An exciton moving across a magnetic field

An electron and a hole with mass ratio m_h/m_e = 1 have pseudomomentum K = 0.2 across a field B = 0.2, which puts their guiding centres K/B = 1 apart. In units with reduced mass and Coulomb coupling 1, their relative motion has H = ½p² + 0.005(x − 1)² + 0.005y² − 1/r. Enclose E, the lowest level with odd parity under y → −y and even parity under z → −z, in the 3D continuum.

Bounds, including intermediate ones, are rounded outwards (lower ones down, upper ones up). Gaps and percentages come from the printed numbers.

Expanded, H = H₀ − 1/r with H₀ = ½p² + 0.005ρ² − 0.01x + 0.005, where ρ² = x² + y². Its normal modes have Ω = 0.1 along x; Ω = 0.1 along y, with one quantum of 0.1 for the odd parity, and motion along z is free. So its spectrum in the sector starts at E₀ = 0.2.

Dropping the harmonic terms leaves the Coulomb level n = 2, so E ≥ −1/8. Giving 0.385p² to the attraction puts its level n = 2 at −0.125/0.77. Then H₀ − 0.385p² starts at 0.2·√0.23 ≥ 0.0959. Together, E ≥ −0.0665. From above, the trial function r e^(−λr) with nℓ, abs(m) = 2p, 1 has ⟨H⟩ = 0.5λ² − 0.5λ + 0.005 + 0.03/λ², and λ = 0.69 gives E ≤ −0.0389.

To prove E ≥ ε, show that H − ε has no negative eigenvalue. For a share t of the kinetic energy, write H − ε = [t(p² + λ²)/2 − 1/r] + W. The bracket is diagonal in the Sturmians, which are Coulomb functions with the common exponent λ and ⟨1/r⟩ = 1. Its entries are tλn − 1, with n = radial nodes + ℓ + 1, so only the first few are negative. If W ≥ 0, then W ≥ WP(PWP)⁻¹PW for any projector P (Aronszajn), and with P on a few Sturmians that leaves a finite matrix. For one function φ, with w = ⟨s, Wφ⟩ on each Sturmian s, the determinant changes sign, so that one negative eigenvalue is lifted, if ⟨φ, Wφ⟩ + Σw²/(tλn − 1) < 0. Sturmians left out of a table have w = 0.

Take t = 0.67, λ = 0.7 and ε = −0.0508. Then H₀ − 0.335p² starts at 0.2·√0.33 ≥ 0.11489. That is at least ε + tλ²/2 = 0.11335, so W ≥ 0. For the single Sturmian φ with nℓ, abs(m) = 2p, 1,
  Wφ = [0.462/r − 0.1892 + 0.005ρ² − 0.01x]φ.
The table has each operator's element between s and φ at λ = 1. By scaling, w is their sum with the weights −0.1892/0.7 ≈ −0.270286, 0.005/0.7³ ≈ 0.0145773 and −0.01/0.7² ≈ −0.0204082, plus 0.462 for s = φ.
s (nℓ, abs(m)) | overlap | ρ² | x | w | tλn − 1 | w²/(tλn − 1)
2p, 1 | 2 | 12 | 0 | 0.09636 | −0.062 | −0.1498
3p, 1 | −1 | −18 | 0 | 0.007895 | 0.407 | 1.5e-4
3d, 2 | 0 | 0 | −3 | 0.06122 | 0.407 | 0.009209
4p, 1 | 0 | 18√10/5 | 0 | 0.1660 | 0.876 | 0.03146
4d, 2 | 0 | 0 | √6/2 | −0.02499 | 0.876 | 7.1e-4
4f, 1 | 0 | −8√15/5 | 0 | −0.09033 | 0.876 | 0.009315
5p, 1 | 0 | −6√5/5 | 0 | −0.03912 | 1.345 | 0.001138
5f, 1 | 0 | 2√30/5 | 0 | 0.03194 | 1.345 | 7.6e-4
The last column and ⟨φ, Wφ⟩ = 0.09636 add up to −7.0e-4 < 0. That lifts the bracket's only negative entry, so E ≥ −0.0508.

A mixture φ = Σ c·s does better, at t = 0.56, λ = 0.8 and ε = −0.048. Then H₀ − 0.28p² starts at 0.2·√0.44 ≥ 0.13266. That covers ε + tλ²/2 = 0.1312. With ⟨X⟩ for ⟨s, Xφ⟩ at λ = 0.8,
  w = ⟨s, Wφ⟩ = 0.352·n·c − 0.267⟨1⟩ + 0.005⟨ρ²⟩ − 0.01⟨x⟩.
s (nℓ, abs(m)) | c | ⟨1⟩ | ⟨ρ²⟩ | ⟨x⟩ | w | tλn − 1 | w²/(tλn − 1)
2p, 1 | 20 | 53.75 | 539.9 | 4.688 | 2.381 | −0.104 | −54.51
3p, 1 | −3 | −34.27 | −842.9 | −7.031 | 1.838 | 0.344 | 9.820
3d, 2 | −1 | −3.7500 | −70.313 | −107.98 | 0.6735 | 0.344 | 1.319
4p, 1 | −1 | 0.92927 | 505.57 | 4.4470 | 0.8273 | 0.792 | 0.8642
4d, 2 | 0 | 1.531 | 86.11 | 49.49 | −0.4731 | 0.792 | 0.28
4f, 3 | 0 | 0 | 0 | 9.375 | −0.09375 | 0.792 | 0.011
4f, 1 | 1 | 5.000 | −200.8 | −2.421 | −0.9068 | 0.792 | 1.038
5p, 1 | 0 | 2.6517 | −17.828 | −1.0482 | −0.7867 | 1.24 | 0.4991
5d, 2 | 0 | 0 | −46.03 | 6.694 | −0.2971 | 1.24 | 0.071
5f, 3 | 0 | 0 | 0 | −3.315 | 0.03315 | 1.24 | 8.9e-4
5f, 1 | 0 | −1.768 | 1.581 | 0.8558 | 0.4714 | 1.24 | 0.18
5g, 2 | 0 | 0 | 22.146 | −11.436 | 0.2251 | 1.24 | 0.041
6p, 1 | 0 | 0 | −100.17 | 0 | −0.5009 | 1.688 | 0.15
6d, 2 | 0 | 0 | 9.396 | −5.870 | 0.1057 | 1.688 | 0.0066
6f, 1 | 0 | 0 | 77.05 | 0 | 0.3853 | 1.688 | 0.088
6g, 2 | 0 | 0 | −7.003 | 3.616 | −0.07118 | 1.688 | 0.0030
6h, 1 | 0 | 0 | −62.64 | 0 | −0.3132 | 1.688 | 0.058
7p, 1 | 0 | 0 | 29.35 | 0 | 0.1468 | 2.136 | 0.010
7f, 1 | 0 | 0 | −24.28 | 0 | −0.1214 | 2.136 | 0.0069
7h, 1 | 0 | 0 | 18.082 | 0 | 0.09041 | 2.136 | 0.0038
Here Σ cw = 39.70 and the last column sums to −40.06. Their total is negative, so E ≥ −0.048.

Now P takes all Sturmians with n ≤ N. The upper bound is Rayleigh–Ritz's in the same shells, with its own λ, and both are checked in interval arithmetic.
N | functions | λ | t | lower | upper | gap/binding | seconds, given λ
2 | 1 | 0.75 | 0.616 | −0.0498 | −0.0387 | 0.045 | 0.03
3 | 3 | 0.95 | 0.439 | −0.0486 | −0.0442 | 0.018 | 0.04
4 | 7 | 0.8 | 0.56 | −0.04759 | −0.04647 | 0.0045 | 0.03
6 | 22 | 0.8 | 0.56 | −0.047242 | −0.047183 | 2.4e-4 | 0.03
8 | 50 | 1 | 0.4 | −0.0472156 | −0.0472098 | 2.3e-5 | 0.04
11 | 125 | 1 | 0.4 | −0.047211855 | −0.047211792 | 2.5e-7 | 0.08
The binding energy obeys 0.247211792 ≤ E₀ − E ≤ 0.247211855, and relative gaps use its lower end. The earlier lower bounds fall short of the best upper one by 31% (free atom), 7.8% (shared kinetic energy), 1.5% (one-function projection) and 0.32% (mixture).

Perturbation theory from −1/8 adds 0.125 at first order, and −0.1690 (ℓ = 1), −0.0078 (ℓ = 2) and −0.01664 (ℓ = 3) at second order. Its total, −0.193, is below the best lower bound by 59% of the binding energy.

Keeping only the lowest angular momenta, at N = 8 and the same λ, with t searched afresh:
max ℓ | its weight in ψ at N = 11 (uncertified) | lower | upper
1 | 0.9823 | −0.0490 | −0.0438
2 | 0.0096 | −0.04779 | −0.0454
3 | 0.0077 | −0.047253 | −0.04710
4 | 1.6e-4 | −0.047232 | −0.047152
5 | 1.6e-4 | −0.0472168 | −0.0472052

The best Ritz function's moments (uncertified), with the first trial's in brackets, are ⟨1/r⟩ ≈ 0.327 (0.345), ⟨x²⟩ ≈ 3.02 (3.15), ⟨y²⟩ ≈ 8.62 (9.45), ⟨z²⟩ ≈ 3.94 (3.15) and ⟨x⟩ ≈ 0.337 (0).

Varying K/B, which leaves E₀ the same:
K/B | binding at least | at most
0.1 | 0.25050 | 0.25051
0.6 | 0.24933 | 0.24935
1 | 0.24721 | 0.24722
1.3 | 0.24492 | 0.24494

The sector's lowest level of H + gx is concave in g, and its slope is the mean ⟨x⟩. So the chords between lower bounds at ±g and E ≤ −0.047211792 enclose that mean.
g | lower at g | lower at −g | mean ≥ | ≤
0.003 | −0.046356094 | −0.048378668 | 0.28 | 0.39
0.0003 | −0.047112399 | −0.047314419 | 0.331 | 0.343
0.00003 | −0.047201770 | −0.047221971 | 0.3340 | 0.3393
The exciton's velocity is dE/dK = 0.05·(1 − ⟨x⟩), so 0.03303 ≤ dE/dK ≤ 0.03330, against 0.05 without the field.